Ten s and d bosons between the U(5), O(6) and SU(3) limits: the lowest L = 0 level

In the interacting boson model of a nucleus, ten bosons occupy one s and five d states. With n_d the number of d bosons, d̃_m = (−1)^m d_(−m) and T_k = [d† × d̃] coupled to rank k,
H = 80 n_d − Q·Q, Q = d†s + s†d̃ − 0.6 (√7/2) T₂,
in units of the quadrupole strength. Bound E, the lowest energy with angular momentum L = 0.

After allowing for any numerical error, bounds are rounded outwards (lower ones down, upper ones up), and gaps come from the printed numbers. In the pair matrices, diagonal elements are rounded down, and the others away from zero.

Q = 0.4 Q′ + 0.6 Q″ mixes generators of O(6) and SU(3), so Q·Q = 0.4 Q′·Q′ + 0.6 Q″·Q″ − 0.42 T₂·T₂. In the labels σ of O(6) and τ of O(5), Q′·Q′ = σ(σ + 4) − τ(τ + 3), while Q″·Q″ = C/2 − 3L(L + 1)/8 with the SU(3) Casimir C = λ² + μ² + λμ + 3λ + 3μ, and T₂·T₂ = [4n_d(n_d + 5) − 4τ(τ + 3) + L(L + 1)]/14. So at L = 0, H = f − 0.4 σ(σ + 4) − 0.3 C, with f = 80.6 n_d + 0.12 n_d² + 0.28 τ(τ + 3), and E is at least the sum of the parts' minima. This L allows τ = 0, 3, 6, 9 with n_d = τ, τ + 2, …, and f is least at n_d = 0, τ = 0. With σ ≤ 10 and C ≤ 20·23 (at λ = 20, μ = 0), E ≥ 0 − 56 − 138 ≥ −194.00. The first two parts both conserve τ, and together are tridiagonal in n_d, since σ(σ + 4) = 10·14 − P†P with P = d̃·d̃ − s². At τ = 0 the diagonal is (−20, 132.08, 291.52, 458.32, 632.48, 814) and the off-diagonal −0.4·(√900, √1568, √1620, √1056, √260), with no eigenvalue below −20.95. Next, τ = 3 has none below 207.81, τ = 6 none below 451.46 and τ = 9 none below 709.36. So E ≥ −20.95 − 138 ≥ −158.95.

H is also a sum over 45 pairs, once one-body terms are shared among 9 partners. On the pair states (s², d²) of spin 0, (sd, d²) of spin 2 and d² of spin 4, the pair Hamiltonian, rounded so that its lowest eigenvalues can only fall, is [−1.1112, −4.4722; −4.4722, 16.1555], [6.1522, 2.245; 2.245, 17.6855] and 17.0555, with lowest eigenvalues ≥ −2.2008, 5.7306 and 17.0555. So E ≥ 45·(−2.2008) ≥ −99.04. Fixing ⟨L·L⟩ = 0 gives −73.01. That optimum is no state, since its unrounded moments give ⟨T₃·T₃⟩ ≈ −1.1.

Squares of one-body operators can't be negative, so they can be subtracted from H first, as can any multiple of L·L, which vanishes in this sector. The best choice, rounded, is O₁†·O₁ + 1.818 L·L, with O₁ = −0.31 d†s + 2.32 s†d̃ + 0.33 (√7/2) T₂. The pair matrices become [−1.2179, −1.2558; −1.2558, 33.9279], [−1.2109, 1.0041; 1.0041, 25.0127] and −1.2598, with lowest eigenvalues ≥ −1.2628, −1.2493 and −1.2598. So E ≥ 45·(−1.2628) ≥ −56.83. Unrounded, the bound is −56.81. Reoptimized, it falls to −64.36 without the squares of rank 2, while any other one kind can be left out to these digits.

The lowest L = 0 states of the three symmetry limits, and diagonalization (203 states), give upper bounds. The relaxations' moments are uncertified.
source | bound on E | ⟨n_d⟩ | ⟨n_d²⟩ | ⟨Q·Q⟩
U(5) vibrator | ≤ −49.99 | 0 | 0 | 50.00
O(6) γ-soft rotor | ≤ 180.06 | 4.09 | 19.64 | 147.22
SU(3) rotor | ≤ 328.41 | 6.32 | 42.35 | 176.86
diagonalization | ≤ −56.75 | 0.10 | 0.21 | 64.87
with squares (20 ms) | ≥ −56.81 | 0.10 | 0.21 | 65.12
pairs and L·L (20 ms) | ≥ −73.01 | 0.27 | 2.72 | 94.79
So −56.81 ≤ E ≤ −56.75, with the lower bound from the unrounded squares, which aren't printed. Relative to the quadrupole energy 64.87, the gaps are 212% for the separate Casimirs, 158% for the tridiagonal bound, 25% for pairs with ⟨L·L⟩ fixed and 0.092% with squares.

Two lower bounds and the upper bound, for even L up to 8:
L | tridiagonal | with squares | E ≤
0 | −158.95 | −56.81 | −56.75
2 | −82.87 | −45.84 | 7.24
4 | −3.03 | −20.14 | 75.21
6 | 80.52 | 20.34 | 147.34
8 | 167.77 | 76.82 | 223.67
E(2) − E(0) lies between 10.91 and 64.05, and the ratio [E(4) − E(0)]/[E(2) − E(0)] between 0.83 and 12.10.